Casimir bounds for spins 1 on a rectified pentagonal prism

All 15 sites have spin s = 1. H = Σ J Sᵢ·Sⱼ over 30 bonds:
J = 1 on the path 1–2–…–15, 1–3, 1–7, 1–15, 2–5, 2–6, 3–12, 4–10, 4–12, 5–10, 6–8, 7–15, 8–14, 9–11, 9–14, 11–13, 13–15
Bound E₀, the lowest of its 1.4×10⁷ energies, by splitting H into solvable pieces.

Bounds are rounded outwards (lower ones down, upper ones up). Gaps, the slack and its shares come from the printed numbers.

If H is a sum of pieces, E₀ is at least the sum of their lowest eigenvalues. S(A) sums the spins on the sites A, so S(A)² = Σ s(s+1) + 2Σ Sᵢ·Sⱼ. Two such spins of sizes a and b, coupled to c (written a ⊗ b → c), have S(A)·S(B) = [c(c+1) − a(a+1) − b(b+1)]/2. Images are under the 20 symmetries generated by (2 7)(3 15)(4 14)(5 8)(9 10)(12 13), (1 3)(4 7)(5 6)(8 10)(11 14)(12 15) and (1 5)(3 6)(4 7)(8 12)(9 13)(10 15)(11 14).

Minimizing each bond, E₀ ≥ −30×1×(1 + 1) = −60. That would need S₁·S(2,3,7,15) = −4×2 = −8, below its minimum −5.

A star is a site with some of its neighbours. A linear program shares the couplings among stars:
  0.5 S₁·S(2,3,7,15) ≥ −0.5×1×(4 + 1) = −2.5 [10 images]
  0.5 S₂·S(1,3,5,6) ≥ −0.5×1×(4 + 1) = −2.5 [5 images]
Pairs in several pieces get their full J: 2×0.5 = 1 on 1–2, 1–3 (and pairs equivalent by symmetry). So E₀ ≥ −10×2.5 − 5×2.5 = −37.5. No weights do better: ⟨Sᵢ·Sⱼ⟩ = −1.25 on 1–2, 1–3 (and images) obeys all such inequalities at this energy. But it makes S(1,2,3)² = 6 + 2×(−3×1.25) = −1.5, below its minimum 0.

Adding triangles:
  0.5 S(1,2,3)² ≥ 0 [10 images]
Subtract the squares' s(s+1) terms, 15×2 = 30. So E₀ ≥ −30. Bicliques such as S(1,6)·S(2,7) gain nothing.

S(A)², S(B)² and S(A)·S(B) commute, so mixed pieces are solvable too, bonded or not:
  −(3/41) S(1,2,3)·S(4,5,10) + (9/328) S(1,2,3)² + (9/328) S(4,5,10)² is least at 3 ⊗ 3 → 6: −(3/41)×9 + (9/328)×12 + (9/328)×12 = 0 [10 images]
  (27/82) S₁·S(2,3,7,15) + (9/164) S(2,3,7,15)² is least at 1 ⊗ 3 → 2: (27/82)×(−4) + (9/164)×12 = −27/41 [10 images]
  −(3/164) S(1,3)·S(11,12,13) + (1/328) S(1,3)² + (3/328) S(11,12,13)² is least at 2 ⊗ 2 → 4: −(3/164)×4 + (1/328)×6 + (3/328)×6 = 0 [20 images]
  (71/164) S₂·S(1,3,5,6) + (3/41) S(1,3,5,6)² is least at 1 ⊗ 2 → 1: (71/164)×(−3) + (3/41)×6 = −141/164 [5 images]
  −(3/164) S(2,11)·S(3,4,12) + (3/164) S(3,4,12)² is least at 2 ⊗ 1 → 3: −(3/164)×2 + (3/164)×2 = 0 [10 images]
  (3/164) S(1,2,3,9)² ≥ 0 [10 images]
  −(6/41) S₁·S₆ ≥ −(6/41)×1×1 = −6/41; likewise S₃·S₅, S₈·S₁₅, S₉·S₁₃ and S₁₀·S₁₂
Pairs in several pieces get their full J: 71/164 + 27/82 + 9/82 + 2×9/164 + 2×3/82 + 2×3/164 − 3/164 − 3/41 = 1 on 1–2; 2×27/82 + 6/41 + 2×9/164 + 2×3/82 + 2×3/164 + 2×1/164 − 2×3/164 = 1 on 1–3; 9/82 − 2×3/164 − 3/41 = 0 on 1–4; 6/41 − 2×3/41 = 0 on 1–5; 2×6/41 − 2×3/41 − 6/41 = 0 on 1–6; 2×3/82 − 3/41 = 0 on 1–9; 3/82 − 2×3/164 = 0 on 1–11; 9/82 − 6×3/164 = 0 on 1–12; 2×9/82 − 4×3/164 − 2×3/41 = 0 on 2–4 (and pairs equivalent by symmetry). Subtract the squares' s(s+1) terms, (595/82)×2 = 595/41. So E₀ ≥ −10×27/41 − 5×141/164 − 5×6/41 − 595/41 = −4285/164.

Any state's mean energy bounds E₀ from above. A collinear state with 2, 4, 7, 9, 13 down frustrates 1–3, 1–15, 3–12, 5–6, 5–10, 6–8, 8–14, 10–11, 11–12, 14–15 and gives −20×1 + 10×1 = −10. In a coupled state Sᵢ acts as gᵢS(A) (projection theorem), with g = 1 at first. Joining A to B adds the energy K times the product S(A)·S(B), where K = Σ J gᵢgⱼ over the bonds between them:
  Align S(1,6) to 2: g = 1/2.
  Align S(3,5) to 2: g = 1/2.
  Align S(8,15) to 2: g = 1/2.
  S₁₀ with S₁₁, 1 ⊗ 1 → 1: product (2 − 2 − 2)/2 = −1, K = 1, energy −1; g scales by 1/2 and 1/2.
  S(3,5) with S₄, 2 ⊗ 1 → 1: product (2 − 6 − 2)/2 = −3, K = 2×1×(1/2) = 1, energy −3; g scales by (6 − 3)/2 = 3/2 and −1/2.
  S₉ with S(10,11), 1 ⊗ 1 → 0: product (0 − 2 − 2)/2 = −2, K = 2×1×(1/2) = 1, energy −2.
  S₂ with S(3,4,5), 1 ⊗ 1 → 1: product (2 − 2 − 2)/2 = −1, K = 2×1×(3/4) = 1.5, energy −1.5; g scales by 1/2 and 1/2.
  S(1,6) with S(2,3,4,5), 2 ⊗ 1 → 1: product (2 − 6 − 2)/2 = −3, K = 2×1×(1/2)×(1/2) + 2×1×(3/8)×(1/2) = 0.875, energy −2.625; g scales by (6 − 3)/2 = 3/2 and −1/2.
  S₁₂ with S₁₃, 1 ⊗ 1 → 0: product (0 − 2 − 2)/2 = −2, K = 1, energy −2.
  S(1…6) with S₇, 1 ⊗ 1 → 1: product (2 − 2 − 2)/2 = −1, K = 2×1×(3/4) = 1.5, energy −1.5; g scales by 1/2 and 1/2.
  S(1…7) with S₁₄, 1 ⊗ 1 → 2: product (6 − 2 − 2)/2 = 1, K = 0, energy 0; g scales by 1/2 and 1/2.
  S(1…7,14) with S(8,15), 2 ⊗ 2 → 0: product (0 − 6 − 6)/2 = −6, K = 2×1×(3/16)×(1/2) + 2×1×(1/4)×(1/2) + 2×1×(1/2)×(1/2) = 0.9375, energy −5.625.
So E₀ ≤ −1 − 3 − 2×2 − 2×1.5 − 2.625 − 5.625 = −19.25, with S = 0.

method | certified E₀ | relative gap to −21.712
30 bonds | ≥ −60.000 | 176%
+ 165 stars | ≥ −37.500 | 73%
+ 10 triangles | ≥ −30.000 | 38%
+ 5 bicliques | ≥ −30.000 | 38%
70 pieces as above | ≥ −26.129 | 20%
best mixed pieces found on pairs, ≤ 6 connected sites, stars or bicliques (0.1 s) | ≥ −25.989 | 20%
SDP, ⟨O†O⟩ ≥ 0 for O linear in the spins (10 moments, <0.1 s) | ≥ −30.001 | 38%
SDP, O quadratic (339 moments, 0.4 s) | ≥ −23.382 | 7.7%
collinear | ≤ −10.000 | 54%
coupled | ≤ −19.250 | 11%
matrix-product state (80 multiplets kept, S = 0, 2 s) | ≤ −21.712 | 0

Uncertified ⟨Sᵢ·Sⱼ⟩, averaged over images, in the matrix-product state (coupled state in brackets): −0.744 (−0.700) on 1–2, −0.684 (−0.525) on 1–3. The last split's slack, −21.712 + 26.129 = 4.417, divides among its pieces by how far their means in that state (from unrounded correlations) exceed their minima:
piece | mean | minimum | share with images
−(3/41) S(1,2,3)·S(4,5,10) + (9/328) S(1,2,3)² + (9/328) S(4,5,10)² | 0.129 | 0 | 29%
(27/82) S₁·S(2,3,7,15) + (9/164) S(2,3,7,15)² | −0.568 | −27/41 | 20%
(3/164) S(1,2,3,9)² | 0.065 | 0 | 15%
−(3/164) S(1,3)·S(11,12,13) + (1/328) S(1,3)² + (3/328) S(11,12,13)² | 0.028 | 0 | 13%
(71/164) S₂·S(1,3,5,6) + (3/41) S(1,3,5,6)² | −0.763 | −141/164 | 11%
−(3/164) S(2,11)·S(3,4,12) + (3/164) S(3,4,12)² | 0.040 | 0 | 9%
−(6/41) S₁·S₆ | −0.120 | −6/41 | 3%